3 to 19 fermions held together by a power-law potential

N identical fermions move in the three-dimensional continuum at zero total momentum, with H = Σpᵢ²/2m + Σv(rᵢⱼ) over all pairs and v(r) = √r. Units are ħ = m = 1. All have the same spin. Bound the bottom E of the spectrum for N = 3, 5, 9 and 19.

Bounds are rounded outwards (lower ones down, upper ones up), with each boson energy in the summary rounded up. Gaps come from the printed numbers.

Pairs. At zero total momentum H is the sum over pairs of ap² + v with a = 2/N (Hall–Post), so an even pair is above that operator's lowest even level, and an odd pair above its lowest odd one. Here every pair is odd.
Stars. H is also half the sum, over each choice of a central particle, of the others moving independently around it in ap² + v with a = 1/(N − 1) (Lévy-Leblond). They must fill its levels by Pauli's rule. Let Fₙ be the sum of the lowest n states; labels such as 1p count the levels within a partial wave. A spin state with n particles then contributes [(N − n)Fₙ + nFₙ₋₁]/2.
Upper bounds come from determinants of oscillator orbitals, the lowest being exp(−r²/2s), filled in the order x, y, z, xx, xy, xz, yy, …. With Q quanta, their internal kinetic energy is (Q + (3/2)(N − 1))/2s, and their potential energy is a sum of Talmi integrals Iₖ, the means of v in the densities r²ᵏ exp(−r²/2s). As v is concave in r², any tangent α + λr² lies above it, and that solvable problem bounds E from the same side (envelope theory).

N = 3. At a = 2/3 the even and odd levels are at least 1.690 and 2.121. So E ≥ 3 × 2.121 ≥ 6.363. At a = 1/2 the lowest states are at or above 1.596 (1s) and 2.002 (1p ×3), so E ≥ 1.5 F₂ = 1.5 × 3.598 ≥ 5.397. The determinant has Q = 2 and ⟨H⟩ = 2.5/s + 3I₁. At s = 1.96, I₀, I₁, … ≈ 1.4592, 1.7024, so ⟨H⟩ ≈ 1.276 + 5.107 and E ≤ 6.383. The tangent at r = 3.08 has α ≈ 1.3162 and λ ≈ 0.046250, so E ≤ 3α + 5√(6λ) ≤ 6.583.

N = 5. At a = 2/5 the even and odd levels are at least 1.526 and 1.915. So E ≥ 10 × 1.915 ≥ 19.15. At a = 1/4 the lowest states are at or above 1.389 (1s) and 1.743 (1p ×3), so E ≥ 2.5 F₄ = 2.5 × 6.618 ≥ 16.54. The determinant has Q = 5 and ⟨H⟩ = 5.5/s + (81/8)I₁ − (11/4)I₂ + (21/8)I₃. At s = 1.38, I₀, I₁, … ≈ 1.3367, 1.5595, 1.7154, 1.8379, so ⟨H⟩ ≈ 3.99 + 15.90 and E ≤ 19.89. The tangent at r = 2.71 has α ≈ 1.235 and λ ≈ 0.05604, so E ≤ 10α + 11√(10λ) ≤ 20.59.

N = 9. At a = 2/9 the even and odd levels are at least 1.357 and 1.702. So E ≥ 36 × 1.702 ≥ 61.27. At a = 1/8 the lowest states are at or above 1.209 (1s), 1.517 (1p ×3), 1.682 (2s) and 1.753 (1d ×5), so E ≥ 4.5 F₈ = 4.5 × 12.701 ≥ 57.15. The determinant has Q = 13 and ⟨H⟩ = 12.5/s + (131/4)I₁ − 16I₂ + (77/4)I₃. At s = 0.934, I₀, I₁, … ≈ 1.2124, 1.4145, 1.5559, 1.6670, so ⟨H⟩ ≈ 13.383 + 53.520 and E ≤ 66.91. The tangent at r = 2.38 has α ≈ 1.15704 and λ ≈ 0.0680886, so E ≤ 36α + 25√(18λ) ≤ 69.34.

N = 19. At a = 2/19 the even and odd levels are at least 1.168 and 1.466. So E ≥ 171 × 1.466 ≥ 250.6. At a = 1/18 the lowest states are at or above 1.028 (1s), 1.290 (1p ×3), 1.430 (2s), 1.490 (1d ×5), 1.601 (2p ×3) and 1.657 (1f ×7), so E ≥ 9.5 F₁₈ = 9.5 × 26.866 ≥ 255.2. The determinant has Q = 42 and ⟨H⟩ = 34.5/s + (9207/64)I₁ − (1239/8)I₂ + (8043/32)I₃ − (315/2)I₄ + (5643/64)I₅. At s = 0.583, I₀, I₁, … ≈ 1.0776, 1.2572, 1.3830, 1.4818, 1.5641, 1.6352, so ⟨H⟩ ≈ 59.18 + 236.94 and E ≤ 296.2. The tangent at r = 2.08 has α ≈ 1.0817 and λ ≈ 0.083338, so E ≤ 171α + 69√(38λ) ≤ 307.8.

Summary. The first bound puts every pair in the even level. The gap is between the best lower bound and the upper one, relative to the trial state's kinetic energy.
N | no Pauli rule | parity | stars | upper bound | gap
3 | 5.070 | 6.363 | 5.397 | 6.383 | 1.6% (parity)
5 | 15.26 | 19.15 | 16.54 | 19.89 | 19% (parity)
9 | 48.85 | 61.27 | 57.15 | 66.91 | 42% (parity)
19 | 199.7 | 250.6 | 255.2 | 296.2 | 69% (stars)
Subtracting the energy of a Gaussian state of as many bosons proves that antisymmetry costs at least 6.363 − 5.095 = 1.268 for N = 3, 19.15 − 15.34 = 3.81 for N = 5, 61.27 − 49.08 = 12.19 for N = 9 and 255.2 − 200.8 = 54.4 for N = 19.